Octupole sum rules for the m = 4 state of planar hydrogen, and the bounds that they give

In atomic units and the continuum, H = −½∇² − 1/r in the plane, and ψ is its nodeless state with m = 4, of energy E = −2/81. The operator W = (x + iy)³ raises its angular momentum by 3. Let w be the weights of the normalized Wψ on the levels of H, continuum included, and ω their energies above E, in units of 2|E|. From the sums t_k = Σw/ωᵏ, bound this channel's mean excitation energy I, defined by t₋₁ ln I = Σwω ln ω; and X = Σww′/(ω + ω′), this channel's dispersion sum for two such systems. Bounds are rounded outwards. Widths are taken from the printed bounds; other table entries, intermediate steps and diagnostics use unrounded values.

With s = 2r/9, the reduced radial function of Wψ is g = s^(15/2) e⁻ˢ, with the moments ⟨s⁻²⟩ = 2/105, ⟨s⁻¹⟩ = 2/15, ⟨s⟩ = 8, ⟨s²⟩ = 68 and ⟨s³⟩ = 612. In its channel, K = (H − E)/(2|E|) acts as K sʲg = [(j + 3)sʲ⁻¹ − ½j(j + 14)sʲ⁻²]g. Its lowest levels are ω₁ = ½(1 − (3/5)²) = 8/25 and ω₂ = ½(1 − (9/17)²) = 104/289, and the continuum starts at ½. Since Kg = 3g/s, t₋₁ = 2/5 and t₋₂ = 6/35.

Inverse powers stay polynomial (Dalgarno–Lewis). Matching from the top power down gives K⁻¹g = (5/8 + s/4)g, K⁻²g = (57/64 + 57s/160 + s²/20)g and K⁻³g = (4337/2560 + 4337s/6400 + 91s²/800 + s³/120)g. So t₁ = 5/8 + 2 = 21/8, t₂ = ‖K⁻¹g‖²/‖g‖² = 25/64 + 5/2 + 17/4 = 457/64, and likewise t₃ = 51073/2560, t₄ = 5825913/102400 and t₅ = 675274673/4096000. All sums to t₁₈ take 29 ms in exact arithmetic. They are moments in u = 1/ω, which lies between 0 and 25/8. Gauss's rule with k free nodes matches 2k moments, and Radau's, with one more node fixed, matches 2k + 1. If a function's next derivative keeps one sign, so does the error of either.

For I, −ln u has positive even derivatives, so Gauss's rule for the weights wω is too low. Those of −u ln u are negative, so the rule for wω² is too high. One node each gives t₋₁/t₀ = 2/5 ≤ I ≤ t₋₂/t₋₁ = 3/7. Two nodes are the roots of 5 − 37u/8 + u² and of 35/8 − 35u/8 + u². They put 0.1364 at 1.723 and 0.2636 at 2.902 in the first case, and 0.0662 at 1.547 and 0.1052 at 2.828 in the second.
k | last sum used | lower | upper | width/I
1 | t₀ | 0.400 | 0.429 | 7.0%
2 | t₂ | 0.4116 | 0.4127 | 0.27%
3 | t₄ | 0.412248 | 0.412346 | 0.024%
4 | t₆ | 0.412309 | 0.412324 | 0.0036%
5 | t₈ | 0.4123187 | 0.4123213 | 0.00063%
6 | t₁₀ | 0.41232033 | 0.41232091 | 0.00014%
The closed-form spectrum gives I = 0.412321 to six digits (uncertified).

For X, the kernel uu′/(u + u′) has negative even derivatives in each variable, so Gauss's rule for w is too high. That for wω, with the kernel u²u′²/(u + u′), is too low. One node each gives 1/(2t₋₁) = 5/4 ≤ X ≤ t₁/2 = 21/16. Two nodes for w are the roots of 221/40 − 193u/40 + u², with 0.3044 at 1.869 and 0.6956 at 2.956. So X ≤ 0.3044²×0.93461 + 2×0.3044×0.6956×1.1451 + 0.6956²×1.4779 ≈ 1.287. For wω they are 0.1364 at 1.723 and 0.2636 at 2.902.
k | last sum used | lower | upper | width/X
1 | t₁ | 1.250 | 1.313 | 4.9%
2 | t₃ | 1.2854 | 1.2866 | 0.093%
3 | t₅ | 1.286157 | 1.286183 | 0.0020%
4 | t₇ | 1.28617331 | 1.28617397 | 5.1×10⁻⁵%
The closed-form spectrum gives X = 1.28617 to six digits (uncertified).